Where Temple's bound loses for ¹Σg⁺, ³Σu⁺ and ¹Σu⁺ in LiH₂³⁺ (line, R = 0.8 bohr)

Two electrons move in the continuum around fixed nuclei: H(1), Li and H(2) lie on a line in that order, with spacing R, where R = 0.8. In atomic units Ĥ = h₁ + h₂ + 1/r₁₂, with h = −∇²/2 − 1/r_H(1) − 3/r_Li − 1/r_H(2). Energies omit the nuclear repulsion, 2·3/0.8 + 1/1.6 = 8.125. The point group is D∞h, of whose rotations about the z axis only multiples of 45° are used to sort the states. In each of the sectors ¹Σg⁺ (totally symmetric), ³Σu⁺ (transforming like z) and ¹Σu⁺, the levels are E₀ ≤ E₁ ≤ …, with each multiplet counted once. How is a trial function's residual spread over kinetic energy, and what does weighting it gain?

Bounds are rounded outwards (lower ones and ρ down, upper ones up), and gaps and percentages come from the printed numbers. Gaps, w and w·m are rounded up, and shares of ‖r‖² down.

Certified lower bounds on the levels of h include −6.972 (1σg), −3.295 (1σu), −2.494 (2σg), −1.537 (3σg), −1.388 (2σu) and −0.801 (3σu). Their sums bound the levels of Ĥ, as the repulsion is positive. Bazley's projection, 1/r₁₂ ≥ (Q r₁₂ Q)⁻¹ with Q spanned by the pairs of 44 orbitals, restores part of it:

sector | some low configurations without repulsion | Bazley's E₀ ≥ | Bazley's E₁ ≥
¹Σg⁺ | (1σg)² −13.944, 1σg 2σg −9.466, 1σg 3σg −8.509 | −12.255 | −8.625
³Σu⁺ | 1σg 1σu −10.267, 1σg 2σu −8.360, 1σg 3σu −7.773 | −9.382 | −7.928
¹Σu⁺ | 1σg 1σu −10.267, 1σg 2σu −8.360, 1σg 3σu −7.773 | −9.199 | −7.898

For a normalized ψ of K symmetrized correlated Gaussians, λ = ⟨Ĥ⟩ is an upper bound and r = (Ĥ − λ)ψ is the residual. If λ < ρ ≤ E₁, then (Ĥ − E₀)(Ĥ − ρ) ≥ 0, which gives Temple's E₀ ≥ λ − ‖r‖²/(ρ − λ). Even with half its kinetic energy, h is certified to stay above −11.8. So with T the electrons' kinetic energy and any s > 0, Ĥ + c ≥ (T + s)/2 for c = 23.6 + s/2. Dividing the product by Ĥ + c discounts the residual's short wavelengths, and gives the weighted bound E₀ ≥ λ − μ(ρ + c)/(ρ − λ) for a certified μ ≥ 2⟨r|(T + s)⁻¹|r⟩. Both norms are rounded up far enough to cover the rounding of λ.

Both norms come from m(t) = ⟨r|exp(−tT)|r⟩, in which kinetic energies above about 1/t are damped: ‖r‖² = m(0), and μ must be at least 2∫exp(−st)m(t)dt over t > 0. That integrand is convex, so trapezoids overestimate it, and any μ ≥ Σ w·m will do. The weight w is exp(−st) times the lengths of the intervals beside t, with 2/s for the unbounded one. Each sector's first table has m for several bases, and that sum for the largest, all rounded up. Its second compares some smaller bases' gaps with their error, estimated by the height δ of their λ above the best one.

¹Σg⁺ has ρ = −8.625, s = 5 and c = 26.1:

t | m, K = 8 | m, K = 32 | m, K = 128 | w | w·m
0 | 12.6 | 2.98 | 0.394 | 2.00×10⁻⁷ | 7.88×10⁻⁸
2×10⁻⁷ | not computed | not computed | 0.0763 | 1.00×10⁻⁶ | 7.63×10⁻⁸
1×10⁻⁶ | not computed | not computed | 0.0213 | 4.80×10⁻⁶ | 1.03×10⁻⁷
5×10⁻⁶ | not computed | not computed | 0.00556 | 1.90×10⁻⁵ | 1.06×10⁻⁷
2×10⁻⁵ | not computed | 0.372 | 0.00177 | 9.50×10⁻⁵ | 1.69×10⁻⁷
0.0001 | 4.52 | 0.117 | 0.000543 | 0.000480 | 2.61×10⁻⁷
0.0005 | 1.73 | 0.0363 | 0.000156 | 0.00190 | 2.97×10⁻⁷
0.002 | 0.821 | 0.0120 | 5.16×10⁻⁵ | 0.00941 | 4.86×10⁻⁷
0.01 | 0.222 | 0.00243 | 1.15×10⁻⁵ | 0.0457 | 5.26×10⁻⁷
0.05 | 0.0309 | 0.000364 | 1.14×10⁻⁶ | 0.148 | 1.69×10⁻⁷
0.2 | 0.00445 | 5.18×10⁻⁵ | 1.14×10⁻⁷ | 0.203 | 2.32×10⁻⁸

The sum is at most 2.30×10⁻⁶. With μ = 2.30×10⁻⁶ and λ = −12.1551941 the gap is 2.30×10⁻⁶·17.475/3.5301941 ≤ 0.0000114, against Temple's 0.394/3.5301941 ≤ 0.112. So E₀ ∈ [−12.1552055, −12.1551941].

K | λ | δ | ‖r‖² | μ | Temple gap/δ | weighted gap/δ
2 | −11.956 | 0.199 | 38.1 | 0.419 | 57 | 11
4 | −12.090 | 0.0652 | 26.0 | 0.141 | 115 | 11
8 | −12.142 | 0.0132 | 12.6 | 0.0301 | 271 | 11
16 | −12.1532 | 0.00199 | 7.75 | 0.00536 | 1104 | 13
32 | −12.15500 | 0.000194 | 2.98 | 0.000511 | 4352 | 13

³Σu⁺ has ρ = −7.928, s = 5 and c = 26.1:

t | m, K = 16 | m, K = 64 | m, K = 256 | w | w·m
0 | 5.17 | 0.832 | 0.222 | 2.00×10⁻⁷ | 4.44×10⁻⁸
2×10⁻⁷ | not computed | not computed | 0.0358 | 1.00×10⁻⁶ | 3.58×10⁻⁸
1×10⁻⁶ | not computed | not computed | 0.00584 | 4.80×10⁻⁶ | 2.81×10⁻⁸
5×10⁻⁶ | not computed | 0.0986 | 0.00141 | 1.90×10⁻⁵ | 2.68×10⁻⁸
2×10⁻⁵ | not computed | 0.0361 | 0.000591 | 9.50×10⁻⁵ | 5.62×10⁻⁸
0.0001 | 1.24 | 0.0117 | 0.000200 | 0.000480 | 9.60×10⁻⁸
0.0005 | 0.480 | 0.00373 | 6.63×10⁻⁵ | 0.00190 | 1.26×10⁻⁷
0.002 | 0.194 | 0.00142 | 2.43×10⁻⁵ | 0.00941 | 2.29×10⁻⁷
0.01 | 0.0482 | 0.000360 | 5.67×10⁻⁶ | 0.0457 | 2.60×10⁻⁷
0.05 | 0.00778 | 5.47×10⁻⁵ | 7.11×10⁻⁷ | 0.148 | 1.06×10⁻⁷
0.2 | 0.00110 | 7.97×10⁻⁶ | 6.71×10⁻⁸ | 0.203 | 1.37×10⁻⁸

The sum is at most 1.03×10⁻⁶. With μ = 1.03×10⁻⁶ and λ = −9.3731799 the gap is 1.03×10⁻⁶·18.172/1.4451799 ≤ 0.0000130, against Temple's 0.222/1.4451799 ≤ 0.154. So E₀ ∈ [−9.3731929, −9.3731799].

K | λ | δ | ‖r‖² | μ | Temple gap/δ | weighted gap/δ
1 | −8.660 | 0.713 | 24.0 | 1.05 | 46 | 37
2 | −9.127 | 0.246 | 23.7 | 0.398 | 80 | 25
4 | −9.300 | 0.0732 | 16.3 | 0.129 | 162 | 23
8 | −9.355 | 0.0182 | 9.85 | 0.0391 | 379 | 27
16 | −9.3700 | 0.00318 | 5.17 | 0.00744 | 1127 | 29

¹Σu⁺ has ρ = −7.898, s = 5 and c = 26.1:

t | m, K = 16 | m, K = 64 | m, K = 256 | w | w·m
0 | 5.64 | 1.12 | 0.233 | 1.00×10⁻⁶ | 2.33×10⁻⁷
1×10⁻⁶ | not computed | not computed | 0.00729 | 5.00×10⁻⁶ | 3.65×10⁻⁸
5×10⁻⁶ | not computed | 0.190 | 0.00175 | 1.90×10⁻⁵ | 3.33×10⁻⁸
2×10⁻⁵ | not computed | 0.0676 | 0.000637 | 9.50×10⁻⁵ | 6.06×10⁻⁸
0.0001 | 1.42 | 0.0218 | 0.000219 | 0.000480 | 1.06×10⁻⁷
0.0005 | 0.611 | 0.00651 | 8.66×10⁻⁵ | 0.00190 | 1.65×10⁻⁷
0.002 | 0.270 | 0.00215 | 3.63×10⁻⁵ | 0.00941 | 3.42×10⁻⁷
0.01 | 0.0640 | 0.000533 | 9.71×10⁻⁶ | 0.0457 | 4.44×10⁻⁷
0.05 | 0.00998 | 7.67×10⁻⁵ | 1.30×10⁻⁶ | 0.148 | 1.93×10⁻⁷
0.2 | 0.00166 | 9.84×10⁻⁶ | 1.04×10⁻⁷ | 0.203 | 2.12×10⁻⁸

The sum is at most 1.64×10⁻⁶. With μ = 1.64×10⁻⁶ and λ = −9.1620388 the gap is 1.64×10⁻⁶·18.202/1.2640388 ≤ 0.0000237, against Temple's 0.233/1.2640388 ≤ 0.185. So E₀ ∈ [−9.1620625, −9.1620388].

K | λ | δ | ‖r‖² | μ | Temple gap/δ | weighted gap/δ
1 | −8.427 | 0.735 | 26.2 | 1.11 | 67 | 52
2 | −8.921 | 0.241 | 25.1 | 0.395 | 102 | 29
4 | −9.086 | 0.0760 | 17.2 | 0.138 | 191 | 28
8 | −9.132 | 0.0300 | 13.2 | 0.0597 | 357 | 29

At most 2.72 m(t) of ‖r‖² can lie at kinetic energies T < 1/t, so the rest lies higher. That share is shown for the largest basis, using a lower bound on its ‖r‖². The table also gives the factors by which the error and the two norms fall as K grows, and the enclosure's width relative to the ionization energy (the ion's ground energy, from a separate trial function, less this level's upper bound: −6.971 + 12.155 = 5.184 for ¹Σg⁺, −6.971 + 9.373 = 2.402 for ³Σu⁺, −6.971 + 9.162 = 2.191 for ¹Σu⁺).

sector | share of ‖r‖² | K | δ falls by | μ by | ‖r‖² by | width | seconds for the largest basis
¹Σg⁺ | 1 − 2.72·0.0213/0.393 ≥ 85% at T > 1000000 | 8 → 32 | 68 | 59 | 4.2 | 0.00022% | 24
³Σu⁺ | 1 − 2.72·0.00584/0.220 ≥ 92% at T > 1000000 | 4 → 16 | 23 | 17 | 3.2 | 0.00054% | 88
¹Σu⁺ | 1 − 2.72·0.00729/0.231 ≥ 91% at T > 1000000 | 2 → 8 | 8.0 | 6.6 | 1.9 | 0.0011% | 83